Local energies for a lattice exciton on a Möbius ladder of four rungs

The bonds ⟨ij⟩ are 1–2, 1–5, 1–8, 2–3, 2–6, 3–4, 3–7, 4–5, 4–8, 5–6, 6–7, 7–8. An electron hops with amplitude −t and a hole with −t′. They have energy U on the same site and V on bonded sites. Enclose the lowest eigenvalue E₀ for
  (a) t = 3; t′ = 4; U = −3; V = −2
  (b) t = 1; t′ = 4; U = −6; V = −2
  (c) t = 1; t′ = 3; U = −8; V = 0

Bounds are rounded outwards (lower ones down, upper ones up). Percentages come from the rounded numbers as printed.

(a) Let ψ depend on the particles' sites, in the order named. No off-diagonal element is positive, so by Perron–Frobenius some ground state is nonnegative and has every symmetry. Up to the site permutations (1 2 3 4 5 6 7 8) and (1 3)(4 8)(5 7), the amplitudes (with their weights) are ψ₁ on [1,1] (8), ψ₂ on [1,2] (16), ψ₃ on [1,3] (16), ψ₄ on [1,4] (16), ψ₅ on [1,5] (8). The weight w counts the configurations that share an amplitude. H is symmetric for the squared norm Σ wψ², and ⟨H⟩ = Σ wψ(Hψ)/Σ wψ². On the amplitudes, H acts as
  (Hψ)₁ = −3ψ₁ − 14ψ₂ − 7ψ₅
  (Hψ)₂ = −7ψ₁ − 2ψ₂ − 7ψ₃ − 7ψ₄
  (Hψ)₃ = −7ψ₂ − 7ψ₃ − 7ψ₄
  (Hψ)₄ = −7ψ₂ − 7ψ₃ − 7ψ₅
  (Hψ)₅ = −7ψ₁ − 14ψ₄ − 2ψ₅
The row sums are −24, −23, −21, −21, −23, so E₀ ≥ −24 (Gershgorin).

For any positive ψ, the lowest level is a weighted average of the entry-by-entry ratios Hψ/ψ, as the overlap of ψ with that nonnegative ground state shows. So the least ratio is a lower bound (Barta), while ⟨H⟩ is an upper bound. ψ = (12, 11, 10, 10, 11) gives Hψ = (−267, −246, −217, −224, −246), with ratios of about −22.25, −22.36, −21.7, −22.4, −22.36. The least gives E₀ ≥ −112/5 = −22.4, and ⟨H⟩ = (−25632 − 43296 − 34720 − 35840 − 21648)/(1152 + 1936 + 1600 + 1600 + 968) ≤ −22.2072.

ψ = (63, 57, 50, 52, 58) gives Hψ = (−1393, −1269, −1113, −1155, −1285), with ratios of about −22.11, −22.26, −22.26, −22.21, −22.16. The least gives E₀ ≥ −423/19 ≥ −22.2632, and ⟨H⟩ = (−702072 − 1157328 − 890400 − 960960 − 596240)/(31752 + 51984 + 40000 + 43264 + 26912) ≤ −22.2111.

Hence −22.2632 ≤ E₀ ≤ −22.2111, a gap of 0.27% of the trial energy's depth below the best unsymmetrized configuration (at −3). Numerically (uncertified) E₀ ≈ −22.2113, so the lower bound has over 99% of the slack.

(b) Now
  (Hψ)₁ = −6ψ₁ − 10ψ₂ − 5ψ₅
  (Hψ)₂ = −5ψ₁ − 2ψ₂ − 5ψ₃ − 5ψ₄
  (Hψ)₃ = −5ψ₂ − 5ψ₃ − 5ψ₄
  (Hψ)₄ = −5ψ₂ − 5ψ₃ − 5ψ₅
  (Hψ)₅ = −5ψ₁ − 10ψ₄ − 2ψ₅
The row sums are −21, −17, −15, −15, −17, so E₀ ≥ −21.

ψ = (5, 4, 4, 4, 4) gives Hψ = (−90, −73, −60, −60, −73), with ratios −18, −18.25, −15, −15, −18.25. The least gives E₀ ≥ −73/4 = −18.25, and ⟨H⟩ = (−3600 − 4672 − 3840 − 3840 − 2336)/(200 + 256 + 256 + 256 + 128) = −2286/137 ≤ −16.6861.

ψ = (18, 13, 10, 11, 14) gives Hψ = (−308, −221, −170, −185, −228), with ratios of about −17.11, −17, −17, −16.82, −16.29. The least gives E₀ ≥ −154/9 ≥ −17.1112, and ⟨H⟩ = (−44352 − 45968 − 27200 − 32560 − 25536)/(2592 + 2704 + 1600 + 1936 + 1568) = −5488/325 ≤ −16.8861.

ψ = (72, 52, 40, 43, 53) gives Hψ = (−1217, −879, −675, −725, −896), with ratios of about −16.90, −16.90, −16.875, −16.86, −16.91. The least gives E₀ ≥ −896/53 ≥ −16.9057, and ⟨H⟩ = (−700992 − 731328 − 432000 − 498800 − 379904)/(41472 + 43264 + 25600 + 29584 + 22472) ≤ −16.8913.

Hence −16.9057 ≤ E₀ ≤ −16.8913, a gap of 0.13% of the trial energy's depth below the best unsymmetrized configuration (at −6). Numerically E₀ ≈ −16.8914, so the lower bound has over 99% of the slack.

(c) Now
  (Hψ)₁ = −8ψ₁ − 8ψ₂ − 4ψ₅
  (Hψ)₂ = −4ψ₁ − 4ψ₃ − 4ψ₄
  (Hψ)₃ = −4ψ₂ − 4ψ₃ − 4ψ₄
  (Hψ)₄ = −4ψ₂ − 4ψ₃ − 4ψ₅
  (Hψ)₅ = −4ψ₁ − 8ψ₄
The row sums are −20, −12, −12, −12, −12, so E₀ ≥ −20.

ψ = (5, 3, 3, 3, 3) gives Hψ = (−76, −44, −36, −36, −44), with ratios of about −15.2, −14.67, −12, −12, −14.67. The least gives E₀ ≥ −76/5 = −15.2, and ⟨H⟩ = (−3040 − 2112 − 1728 − 1728 − 1056)/(200 + 144 + 144 + 144 + 72) = −151/11 ≤ −13.7272.

ψ = (18, 9, 7, 7, 9) gives Hψ = (−252, −128, −92, −100, −128), with ratios of about −14, −14.22, −13.14, −14.29, −14.22. The least gives E₀ ≥ −100/7 ≥ −14.2858, and ⟨H⟩ = (−36288 − 18432 − 10304 − 11200 − 9216)/(2592 + 1296 + 784 + 784 + 648) ≤ −13.9973.

ψ = (86, 43, 31, 34, 44) gives Hψ = (−1208, −604, −432, −472, −616), with ratios of about −14.05, −14.05, −13.94, −13.88, −14. The least gives E₀ ≥ −604/43 ≥ −14.0466, and ⟨H⟩ = (−831104 − 415552 − 214272 − 256768 − 216832)/(59168 + 29584 + 15376 + 18496 + 15488) ≤ −14.0069.

Hence −14.0466 ≤ E₀ ≤ −14.0069, a gap of 0.66% of the trial energy's depth below the best unsymmetrized configuration (at −8). Numerically E₀ ≈ −14.0074, so the lower bound has 99% of the slack.